Moment hierarchy for the spin-1/2 XXZ model on the pendant-spin square lattice, J = (1, 1), Δ = 0.5

Spins 1/2 with Pauli matrices X, Y, Z sit on the infinite square lattice with one extra site hanging from every site. Its 2D cell has two sites (A, B), and A(1,0) is A shifted by (1,0) cells. Each cell's three bonds form two symmetry classes:
class 1, J₁ = 1: A–A(1,0), A–A(0,1) (making a connected net)
class 2, J₂ = 1: A–B (to the pendant sites, making dimers)
H = Σ J (XᵢXⱼ + YᵢYⱼ + Δ ZᵢZⱼ) counts each bond once, with Δ = 0.5. Bound the ground-state energy per site, e.

Bounds and proved ranges are rounded outwards (lower ends down, upper ends up). Gaps and percentages come from the printed numbers.

Let t₁, t₂ be the means of ⟨XX + YY⟩ over each class and z₁, z₂ those of ⟨ZZ⟩ over each class. Then e = t₁ + 0.5 t₂ + 0.5 z₁ + 0.25 z₂. Averaged over spin rotations about z, a bond has ⟨XX⟩ = ⟨YY⟩ = t/2. One bond splits into blocks with ZZ = −1 and 1, with levels −2.5, 1.5, 0.5. Term by term, e ≥ −(3/2) × 2.5 = −3.7500.

Any state bounds e from above. These repeat a unit along the given cell vectors, perhaps with commuting or disjoint gates on top, so that interval arithmetic can evaluate them on the infinite lattice.
optimized unit | repeated by | e ≤
four unentangled spins | (1,1) (1,−1) | −1.5 + 10⁻⁶
four spins with 6 commuting gates exp(−iθSᶻSᶻ), one a bond, in local axes | (1,1) (1,−1) | −1.7590
one 16-site cluster | (2,2) (2,−2) | −1.7290
one 16-site cluster joined by two 4-site gates | (2,2) (2,−2) | −1.7766

The matrix ⟨P†Q⟩ over any list of operators is positive semidefinite in every state. A ground state averaged over symmetries keeps its energy, so entries can be equated under translations and 8 point operations, and many vanish or coincide by spin symmetries and time reversal. Optimizing over the remaining entries, or moments, is a semidefinite program, whose dual certificate is verified in interval arithmetic. Lists are centred on A and B, with 1 included, and reach is the sum of an operator's sites' distances from the centre, in bonds. For example, with A, A(1,0), B, A(−1,0) as sites 0 to 3, the matrix's real part includes
P \ Q | X₀ | X₁ | X₂ | iZ₀Y₂ | iZ₀Y₃
X₀ | 1 | (1/2)t₁ | (1/2)t₂ | (1/2)t₂ | (1/2)t₁
X₁ | (1/2)t₁ | 1 | ⟨X₁X₂⟩ | 0 | 0
X₂ | (1/2)t₂ | ⟨X₁X₂⟩ | 1 | −z₂ | 0
iZ₀Y₂ | (1/2)t₂ | 0 | −z₂ | 1 | ⟨X₁X₂⟩
iZ₀Y₃ | (1/2)t₁ | 0 | 0 | ⟨X₁X₂⟩ | 1

rung | operators added (how many at each centre) | moments | e ≥ | relative gap to −1.7766 | uncertified t₁, t₂, z₁, z₂ | seconds
1 | X, Y, Z to reach 1 (18+6); H's own bond strings to reach 1 (15+3) | 10 | −2.0483 | 15% | −1.04, −1.45, −0.27, −0.58 | <0.1
2 | X, Y, Z to reach 3 (114+54); H's own bond strings to reach 5 (147+63) | 282 | −2.0483 | 15% | −1.04, −1.45, −0.27, −0.58 | 0.2
3 | other Pauli strings on bonds to reach 3 (126+30) | 375 | −1.8582 | 4.6% | −0.99, −1.34, −0.19, −0.39 | 0.4
4 | products of spins two steps apart to reach 2 (198+36) | 1023 | −1.8347 | 3.3% | −0.98, −1.35, −0.17, −0.40 | 1
5 | three-spin products to reach 2 (270+0) | 1157 | −1.8287 | 2.9% | −0.97, −1.34, −0.17, −0.40 | 2
6 | X, Y, Z to reach 6 (438+306); other Pauli strings on bonds to reach 5 (294+126); three-spin products to reach 4 (810+108) | 4417 | −1.8115 | 2.0% | −0.96, −1.34, −0.17, −0.39 | 31
Three-spin products live on connected triples.

Starting from rung 5's −1.8287, each group of operators is either dropped or extended by one shell, and the extensions' gains were used to choose rung 6:
operators | e ≥ if dropped | next reach (how many) | moments | e ≥ if extended
X, Y, Z | −1.8527 | 4 (198+114) | 1633 | −1.8241
H's own bond strings | −1.8300 | 7 (267+147) | 1609 | −1.8286
other Pauli strings on bonds | −1.8458 | 5 (294+126) | 1561 | −1.8224
products of spins two steps apart | −1.8441 | 4 (702+198) | 2887 | −1.8216
three-spin products | −1.8347 | 3 (702+108) | 1418 | −1.8254
Dropping X, Y, Z costs most, 0.024 or 46% of that rung's gap. Of the extensions that were run, that of products of spins two steps apart gains most, 0.0071 or 14% of that rung's gap.

Rung 6 raises the −3.7500 found by hand to −1.8115, with a separate certificate that isn't printed. So −1.8115 ≤ e ≤ −1.7766, which is 0.2766 to 0.3115 below the unentangled state's −1.5. Quantum Monte Carlo on 968 sites at temperature 1/10 gives an uncertified −1.7857 ± 0.0004, 74% of the way from the lower bound to the upper. Minimizing and maximizing a mean under rung 5 and e ≤ −1.7766 bounds it too.
symmetry-averaged mean | rung 6, uncertified | best trial state | proved range
t₁ | −0.960 | −0.954 | −1.092 to −0.750
t₂ | −1.335 | −1.303 | −1.591 to −1.075
z₁ | −0.172 | −0.163 | not run
z₂ | −0.391 | −0.360 | −0.633 to −0.160
XX on A–A(1,1) (2 steps) | 0.389 | not run | 0.245 to 0.494
XX on A–B(1,0) (2 steps) | 0.431 | not run | 0.323 to 0.510
XX on A–B(1,1) (3 steps) | −0.413 | not run | −0.530 to −0.242
XX on A–A(2,1) (3 steps) | −0.363 | not run | not run
XX on A–B(2,1) (4 steps) | 0.394 | not run | not run

At other values of Δ, rung 5 and a state with commuting gates, its repeating unit and angles chosen afresh for each row, give these bounds, beside the rung's uncertified means:
Δ | e ≥ | e ≤ | relative gap | t₁ | t₂ | z₁ | z₂ | XX on A–A(1,1)
−0.1 | −1.6433 | −1.5983 | 2.8% | −1.04 | −1.25 | −0.12 | −0.26 | 0.47
0.1 | −1.6971 | −1.6447 | 3.2% | −1.03 | −1.28 | −0.14 | −0.31 | 0.45
0.3 | −1.7588 | −1.6985 | 3.6% | −1.00 | −1.31 | −0.15 | −0.35 | 0.43
0.7 | −1.9084 | −1.8255 | 4.5% | −0.93 | −1.36 | −0.20 | −0.45 | 0.36
0.9 | −2.0022 | −1.8972 | 5.5% | −0.85 | −1.36 | −0.26 | −0.53 | 0.31
1.3 | −2.3565 | −2.3025 | 2.3% | −0.42 | −0.87 | −0.71 | −0.89 | 0.07